Order of two Bloch levels at Γ in a tetragonal lattice with space group P4mm

A particle in the infinite continuum has H = −∇² + V, with

V = 0.3 C₁ + 0.2 C₂ − 0.4 C₃
C₁ = cos z
C₂ = cos x + cos y
C₃ = cos x cos y sin z

The coordinates are the phases bᵢ·r of the cell's reciprocal basis, so ∇² = ∂x² + ∂y² + 0.75∂z², with energies in units of ħ²b₁²/2m. Reciprocal vectors G = (h, j, l) have integer entries, and |G|² = h² + j² + 0.75l².

At Bloch vector k = (0, 0, 0), sector A is even under (x, y, z) → (y, x, z), and odd under (−y, −x, z). Sector B is even under (x, −y, z), and odd under (−y, −x, z). Bound their lowest levels, E_A and E_B, and Δ = E_B − E_A.

Bounds are rounded outwards (lower ones down, upper ones up), and each term in a sum's upper bound is rounded up. Percentages, and bounds on Δ for this V, come from the printed numbers.

Term by term V ≥ −(0.3×1 + 0.2×2 + 0.4×1) = −1.1, and subdividing the cell proves V ≥ v = −0.901.

Sector A has symmetrized waves of kinetic energy 1, 1.75, 1.75, …, of which six are needed.

function | kinetic energy t | mean square
f₁ = sin x + sin y | 1 | 1
f₂ = sin x cos z + sin y cos z | 1.75 | 1/2
f₃ = sin(x + y) | 2 | 1/2
f₄ = sin 2x + sin 2y | 4 | 1
f₅ = sin(2x + y) sin z + sin(x + 2y) sin z | 5.75 | 1/2
f₆ = sin(2x − y) sin z − sin(x − 2y) sin z | 5.75 | 1/2

C₁f₁ = f₂
C₂f₁ = f₃ + (1/2) f₄
C₃f₁ = (1/4) f₅ + (1/4) f₆
Vf₁ = 0.3 f₂ + 0.2 f₃ + 0.1 f₄ − 0.1 f₅ − 0.1 f₆

So f₁ has energy θ = 1, and squared couplings (after normalization) w₂ = 0.3²/2 = 0.045, w₃ = 0.2²/2 = 0.02, w₄ = 0.1² = 0.01, w₅ = 0.1²/2 = 0.005 and w₆ = 0.1²/2 = 0.005. Orthogonal to f₁, H ≥ t + v ≥ 1.75 − 0.901 = 0.849. By the Schur complement, any E below 0.849 with Σ w/(t + v − E) ≤ θ − E is a lower bound. At E = 0.67 the sum is 0.045/0.179 + 0.02/0.429 + 0.01/2.429 + 0.01/4.179 ≤ 0.252 + 0.047 + 0.005 + 0.003 = 0.307, and θ − E = 0.33, so E_A ≥ 0.67. Temple's inequality gives nothing from f₁, since 0.849, the bound on the sector's second level, doesn't exceed θ. V averages 0 in f₂, so f₁ + u f₂ has energy (1 + 0.3 u + 0.875 u²)/(1 + 0.5 u²), and u = −0.37 gives E_A ≤ 0.95.

Sector B starts at t = 1, 1.75, 1.75, …, of which five are needed.

function | t | mean square
g₁ = cos x − cos y | 1 | 1
g₂ = cos x cos z − cos y cos z | 1.75 | 1/2
g₃ = cos x sin z − cos y sin z | 1.75 | 1/2
g₄ = cos 2x − cos 2y | 4 | 1
g₅ = cos 2x cos y sin z − cos x cos 2y sin z | 5.75 | 1/4

C₁g₁ = g₂
C₂g₁ = (1/2) g₄
C₃g₁ = −(1/2) g₃ + (1/2) g₅
Vg₁ = 0.3 g₂ + 0.2 g₃ + 0.1 g₄ − 0.2 g₅

Here θ = 1, and w₂ = 0.3²/2 = 0.045, w₃ = 0.2²/2 = 0.02, w₄ = 0.1² = 0.01 and w₅ = 0.2²/4 = 0.01. E must stay below 1.75 − 0.901 = 0.849. At E = 0.65 the sum is 0.065/0.199 + 0.01/2.449 + 0.01/4.199 ≤ 0.327 + 0.005 + 0.003 = 0.335, and θ − E = 0.35, so E_B ≥ 0.65. Temple fails, as 0.849 ≤ θ. V averages 0 in g₂, so g₁ + u g₂ has energy (1 + 0.3 u + 0.875 u²)/(1 + 0.5 u²), and u = −0.37 gives E_B ≤ 0.95.

So far −0.3 ≤ Δ ≤ 0.28, which leaves the order open. Now let P project on a sector's n functions of least kinetic energy, listed above or not. Ritz's upper bound ignores the rest. Schur's lower bound keeps the couplings to them, but lowers V to −0.901 among them. Aronszajn's lowers W = V + 0.901 ≥ 0 to WP(PWP)⁻¹PW, and also bounds the second level, which Temple's inequality needs.

sector | n | Ritz (upper) | Schur | Aronszajn | Temple | (upper − best lower)/splitting | time
A | 1 | 1.00 | 0.67 | 0.71 | no bound | 8825% | 4 ms
A | 3 | 0.945 | 0.857 | 0.864 | 0.777 | 2465% | 3 ms
A | 9 | 0.9211 | 0.9181 | 0.9181 | 0.9068 | 91% | 5 ms
A | 21 | 0.918730 | 0.918630 | 0.918632 | 0.917922 | 3.0% | 6 ms
A | 49 | 0.91864276 | 0.91864217 | 0.91864217 | 0.91863442 | 0.018% | 13 ms
A | 111 | 0.91864222 | 0.91864221 | 0.91864221 | 0.91864220 | 0.00030% | 31 ms
B | 1 | 1.00 | 0.65 | 0.70 | no bound | 9129% | 6 ms
B | 3 | 0.9216 | 0.9132 | 0.9134 | 0.8931 | 250% | 5 ms
B | 8 | 0.9174 | 0.9149 | 0.9149 | 0.9055 | 76% | 6 ms
B | 18 | 0.9153596 | 0.9153555 | 0.9153556 | 0.9153139 | 0.12% | 6 ms
B | 43 | 0.91535596 | 0.91535595 | 0.91535595 | 0.91535587 | 0.00030% | 9 ms

Hence −0.00328627 ≤ Δ ≤ −0.00328625, and B is lower. Among all the levels at this k (uncertified), E_A is shared by bands 5 and 6 and E_B is band 4.

First-order perturbation theory gives Δ = 0, missing the splitting. Second order gives 1 − 0.045/0.75 − 0.02/1 − 0.01/3 − 0.01/4.75 ≈ 0.91456 for A, which is provably too low, by about 124% of |Δ|. For B it gives 1 − 0.065/0.75 − 0.01/3 − 0.01/4.75 ≈ 0.90789, which is provably too low, by about 227% of |Δ|.

By Hellmann–Feynman, ⟨C⟩ is a level's slope in that term's amplitude. Every term has mean 0 in f₁ and g₁. The means in the converged states are uncertified, and the last column is proved.

term | mean in state A | in state B | Δ without the term
C₁ | −0.35 | −0.34 | [−0.00610, −0.00609]
C₂ | −0.23 | −0.03 | [−0.0232, −0.0231]
C₃ | 0.01 | 0.12 | [0.0196, 0.0197]

Removing C₃ reverses the order.